Making a bootstrap see the offset charge of a loop of three Josephson junctions

Superconducting islands 1 and 2 and the ground, 0, are joined by the junctions 1–0 (area 0.5), 1–2 (area 0.75) and 2–0. A junction of the default area, 1, has capacitance C and Josephson energy 0.5, in units of e²/2C. A further capacitance C joins each of 1–0 and 2–0. H = 4(n − g)ᵀc⁻¹(n − g) + V, where c is the capacitance matrix in units of C, nⱼ = −i ∂/∂φⱼ counts Cooper pairs, with no cut-off, the offset charges are g = (0.5, 0.5), and
  V = −0.25 cos φ₁ − 0.5 cos φ₂ − 0.375 cos(φ₁ − φ₂).
Bound the ground energy E₀.

Bounds, including those on the charging energy, ε and the shift, are rounded outwards (lower ones down, upper ones up). Gaps and percentages come from the printed numbers.

Here c = [2.25, −0.75; −0.75, 2.75], so the charging energy at g = 0 is (88n₁² + 48n₁n₂ + 72n₂²)/45. With the offsets it is (88n₁² + 48n₁n₂ + 72n₂² − 112n₁ − 96n₂ + 52)/45. With uⱼ = exp(iφⱼ), n − g has the same commutators as n, so squares alone can't prove more than the ground energy at g = 0. But charges are integers, which makes each of these products P nonnegative:
  n₁(n₁ − 1), n₂(n₂ − 1), (n₁ + n₂ − 1)(n₁ + n₂ − 2), (n₁ − n₂)(n₁ − n₂ − 1)

Subtracting
  1.2n₁(n₁ − 1) + 0.6n₂(n₂ − 1)
leaves the charging energy (34n₁² + 48n₁n₂ + 45n₂² − 58n₁ − 69n₂ + 52)/45, which is at least 0.45 for all real n. Its offset can only raise the energy, so E₀ ≥ 0.45 + min ε, where ε is the local energy of any exp F under (34n₁² + 48n₁n₂ + 45n₂²)/45 + V. Take
  F = 0.29 cos φ₁ + 0.32 cos φ₂ + 0.39 cos(φ₁ − φ₂)
  ∂₁F = −0.29 sin φ₁ − 0.39 sin(φ₁ − φ₂)
  ∂₂F = −0.32 sin φ₂ + 0.39 sin(φ₁ − φ₂)
  ε = (−121825 − 80216 cos φ₁ − 184620 cos φ₂ + 28594 cos 2φ₁ + 44544 cos(φ₁ + φ₂) − 140244 cos(φ₁ − φ₂) + 46080 cos 2φ₂ + 22620 cos(2φ₁ − φ₂) + 52416 cos(φ₁ − 2φ₂) + 47151 cos(2φ₁ − 2φ₂))/900000
A sum of squares proves ε ≥ −0.43, so E₀ ≥ 0.02. On the charge states (0, 0), (0, 1), (1, −1), (1, 0), (1, 1),
  H = [52/45, −0.25, −0.1875, −0.125, 0; −0.25, 28/45, 0, −0.1875, −0.125; −0.1875, 0, 148/45, −0.25, 0; −0.125, −0.1875, −0.25, 28/45, −0.25; 0, −0.125, 0, −0.25, 52/45],
and the vector (0.43, 0.95, 0.11, 1, 0.41) gives E₀ ≤ 0.260.

Level L imposes ⟨O†O⟩ ≥ 0 on products of up to L of V's exponentials, or up to L − 1 and one charge, and ⟨O†PO⟩ ≥ 0 on products of up to L − 1. The duals are checked exactly. The gap is the distance to the best upper bound, relative to the shift E₀(g) − E₀(0) ≈ 0.360.

L | free moments | lower bound without P | with P | gap | seconds
1 | 20 | −0.25 | 0.02 | 0.57 | 0.03
2 | 98 | −0.1388 | 0.2161 | 0.023 | 0.5
3 | 248 | −0.13598 | 0.22360 | 0.0019 | 9

A trial state with all |nⱼ| ≤ 15 gives E₀ ≤ 0.22430. At g = 0, the last bound without P and a similar trial state put E₀(0) in [−0.13598, −0.13592], so the shift lies in [0.35952, 0.36028].

kept at level 2 (selected cases) | lower bound | part of the full gain
no P | −0.1388 | 0%
only ⟨P⟩ ≥ 0 | 0.1261 | 74.6%
only single islands' P | 0.2161 | 100%
only P = n₁(n₁ − 1) | 0.1391 | 78.3%
only P = n₂(n₂ − 1) | 0.0331 | 48.4%
only P = (n₁ + n₂ − 1)(n₁ + n₂ − 2) | −0.1388 | 0%
everything | 0.2161 | 100%

The last optimum without P has ⟨n⟩ = g, and its least ⟨P⟩ is ⟨n₁(n₁ − 1)⟩ = −0.22, which no integer charge allows.

As the first offset varies, with the products P shifted to follow it:

g₁ | E₀, from level 2 and a trial state
0 | [0.0467, 0.0495]
0.1 | [0.0566, 0.0603]
0.2 | [0.0872, 0.0923]
0.3 | [0.1353, 0.1420]
0.4 | [0.1888, 0.1969]